Ground-state energy of soft matter in 3 dimensions with the dome-shaped repulsion max(0, 1 − (r/3)²)²

Identical classical particles lie in 3 dimensions at mean density 1, with the pair energy v(r) = max(0, 1 − (r/3)²)². They may coincide. Bound e₀, the infimum of the energy per particle e over all periodic configurations, with any cell and any number of particles in it.

Bounds are rounded outwards (lower ones down, upper ones up). Unless stated otherwise, gaps come from the printed bounds.

Poisson summation gives, for any smooth and rapidly falling radial h,
e = [ĥ(0) − h(0)]/2 + ½ Σ n (v − h)(r) + ½ Σ m ĥ(k),
where n is the mean number of partners at distance r, m ≥ 0 is the Bragg intensity at |k| > 0 (1 for each reciprocal vector of a lattice), and transforms use exp(−2πik·x). The first term is Cohn and Kumar's bound if h ≤ v and ĥ ≥ 0. Numerically v̂(0) = 25.85, and v̂ dips to −0.56 at k = 0.44, so h = v isn't allowed. The bcc crystal has its first Bragg shell at 1.122, and putting that at the dip would take (1.122/0.44)³ = 17 particles per site.

The best trial crystal from a wider scan, and four of its rivals, with each pair on a site costing v(0) = 1. Both v and e use the unrounded r, and e covers all shells, with the tail bounded.
crystal | per site | first three r (n) on other sites | v(r) | e, at most
fcc | 17 | 2.886 (204), 4.082 (102), 4.999 (408) | 0.00554, 0, 0 | 8.566
ideal hcp | 17 | 2.886 (204), 4.082 (102), 4.713 (34) | 0.00554, 0, 0 | 8.566
fcc | 18 | 2.942 (216), 4.16 (108), 5.095 (432) | 0.00148, 0, 0 | 8.661
ideal hcp | 18 | 2.942 (216), 4.16 (108), 4.804 (36) | 0.00148, 0, 0 | 8.661
fcc | 16 | 2.828 (192), 4 (96), 4.899 (384) | 0.0123, 0, 0 | 8.686

A certificate of degree 3. With x = 0.15πr² and y = πk²/0.15, the transform takes x, x², x³ times e⁻ˣ to 1.5 − y, 3.75 − 5y + y², 13.125 − 26.25y + 10.5y² − y³ times 0.15^(−3/2) e⁻ʸ. So
h = (0.999 + 0.107x + 0.131x² − 0.0524x³) e⁻ˣ has
ĥ = 0.15^(−3/2) (0.963 + 0.6135y − 0.4192y² + 0.0524y³) e⁻ʸ.
Interval arithmetic proves h ≤ v and ĥ ≥ 0. It's nearly tight at r = 0 (v = 1.000, h = 0.9990), r = 2.91 (v = 0.003493, h = 0.003370) and k = 0.46 (ĥ = 0.0020). With ĥ(0) = 16.576 it gives e₀ ≥ 7.78.

Higher degrees, verified in the same way, with the best of five widths. Gaps are relative to the correlation energy, 4.359, by which the upper bound undercuts the 12.925 of uncorrelated particles. The shells (uncertified) are the first with a weight over 0.001 in the relaxed optimum, the cheapest n, m ≥ 0 that obey Poisson's formula to that degree. No configuration need have them.
degree | x/πr² | r (n) | k (m) | lower bound | gap | seconds (for that width)
3 | 0.15 | 0 (14.8), 2.907 (232) | 0.462 (14.7) | 7.823 | 17% | 0.04
7 | 0.15 | 0 (15.4), 2.905 (222), 4.874 (551) | 0.45 (13.5), 0.756 (33.7) | 8.124 | 10% | 0.05
15 | 0.15 | 0 (15.4), 2.904 (221), 4.764 (415) | 0.449 (13.4), 0.736 (25.2) | 8.158 | 9.4% | 0.08
27 | 0.25 | 0 (15.4), 2.904 (220), 4.758 (410) | 0.449 (13.4), 0.736 (24.9) | 8.159 | 9.3% | 0.2
Degree 41 gave no better verified bound. So 8.159 ≤ e₀ ≤ 8.566.

The gap, from unrounded values, shell by shell in the best trial state:
shell | n or m | share of gap
r = 0 | 16 | under 0.1%
r = 2.886 | 204 | 2.2%
r = 4.082 | 102 | 33.9%
k = 0.424 | 8 | 29.1%
k = 0.49 | 6 | 26.2%
k = 0.693 | 12 | 4.3%
Farther shells supply 4.3%.

The last h also proves e₀ ≥ 8.659ρ − 0.5 at every density ρ. If no two particles are closer than r₀, h ≤ v is only needed beyond it, and degree 41 gives e ≥ 8.175 for r₀ = 0.1, e ≥ 8.223 for r₀ = 0.2 and e ≥ 8.975 for r₀ = 0.3. So no configuration that keeps all particles 0.3 apart can reach e₀.